Ground state of 11 particles with the inverse-cube repulsion 1/r³ on a prolate spheroid

11 identical classical particles lie on the spheroid ρ² + (z/3)² = 1 (ρ is the distance from the z axis). Each of the 55 pairs adds v = 1/r³, with r the straight-line distance. Enclose the lowest energy E₀ over all configurations.

Bounds are rounded outwards (lower ones down, upper ones up). Gaps come from the printed bounds.

The tangent in r² at r = 4.45 gives v ≥ 0.02837 − 0.00085959r² (rounded outwards). All points lie in a ball of squared radius 9, so Σ_pairs r² ≤ 1089, and E₀ ≥ 0.62. A regular 11-gon at ρ = 1 has the distances 0.563, 1.081, 1.511, 1.819, 1.98. Unrounded, they give v = 5.59, 0.791, 0.290, 0.166, 0.129, so E₀ ≤ 76.7.

The best of 600 numerical descents (point group D3h), with its particles grouped by place on the meridian, and with distances and energies from the unrounded positions:
particles | ρ | z | azimuths φ (°) | nearest r | Σv within
1 | 0 | 3 | – | 1.685 | 0
3 | 0.856 | 1.548 | 0 120 240 | 1.483 | 0.919
3 | 1 | 0 | 60 180 300 | 1.732 | 0.577
3 | 0.856 | −1.548 | 0 120 240 | 1.483 | 0.919
1 | 0 | −3 | – | 1.685 | 0
Pairs between rows add 0.627 (1 with 2), 0.095 (1 with 3), 0.030 (1 with 4), 0.005 (1 with 5), 1.225 (2 with 3), 0.249 (2 with 4), 0.030 (2 with 5), 1.225 (3 with 4), 0.095 (3 with 5), 0.627 (4 with 5). The total, verified and rounded up, gives E₀ ≤ 6.623.

Let K(x, x′) = Σ_m K_m(s, s′) cos m(φ − φ′), s being the place on the meridian. If each K_m is a positive semidefinite form in a few functions of s, then Σ_ij K, with i = j included, is a sum of squares. Subtracting it and sharing the one-body terms among the pairs gives E₀ ≥ 55 min [v − 2K(x, x′) + W(x) + W(x′)] with W = −K(x, x)/10. With functions adapted to the trial configuration above, a semidefinite program picks K at sampled positions, and the minimum is then bounded rigorously on small cells that cover all positions. Its dual, the relaxed optimum, is a pair distribution that no configuration need have. The table gives its (uncertified) particle count and mean z in zones cut midway between the rows above. Gaps are relative to 11a|v′(a)| = 10.2, with a = 1.48 the median nearest distance.
functions for m = 0, 1, … | relaxed optimum | lower bound | gap | seconds
5 1 | 1.49 at 2.87, 3.31 at 1.24, 1.42 at ≈0, 3.29 at −1.25, 1.49 at −2.87 | 4.54 | 20% | 5.7
6 3 1 | 1.56 at 2.91, 1.85 at 1.43, 4.2 at ≈0, 1.84 at −1.45, 1.55 at −2.91 | 5.639 | 9.6% | 6.6
9 6 3 1 | 1.01 at 2.99, 2.7 at 1.61, 3.58 at ≈0, 2.7 at −1.61, 1.01 at −2.99 | 6.541 | 0.80% | 8.1
11 9 7 5 2 | 0.99 at 3, 2.92 at 1.55, 3.17 at ≈0, 2.92 at −1.55, 1 at −3 | 6.592 | 0.30% | 8.8
13 12 12 9 7 5 3 | 1 at 3, 2.89 at 1.56, 3.22 at ≈0, 2.89 at −1.56, 1 at −3 | 6.607 | 0.16% | 23

Of the best kernel's gap of 0.016 (with shares from unrounded values), 27% is the trial's Σ_ij K, led by m = 0 (23%). Passing from sampled positions to whole cells loses 60%, and the rest is pairs above the minimum.

The number n of particles with |z| < 3 cos(13π/32) ≈ 0.871 is 3 in the trial and 3.30 in the best kernel's relaxed optimum. Adding up the table's zones by their means would give 3.22, but the cut runs through a zone. Once n is fixed, pairs with two, one or no particles there can have separate minima. For n = 3 a new kernel gives 3 × 0.11923 + 24 × 0.11954 + 28 × 0.120689 ≥ 6.605. One more kernel is made for n = 0 to 2 together and one for n = 4 to 11 together (86 s in all), and each n takes the best bound from any kernel, the earlier ones included:
n | E, at least
0 | 6.755
1 | 6.707
2 | 6.643
3 | 6.607
4 | 6.613
5 | 6.630
6 to 11 | 6.646
Bounds above 6.623 rule out all but n = 3 and 4 for a ground state. In all, 6.607 ≤ E₀ ≤ 6.623, a gap of 0.16% against the tangent's 59%.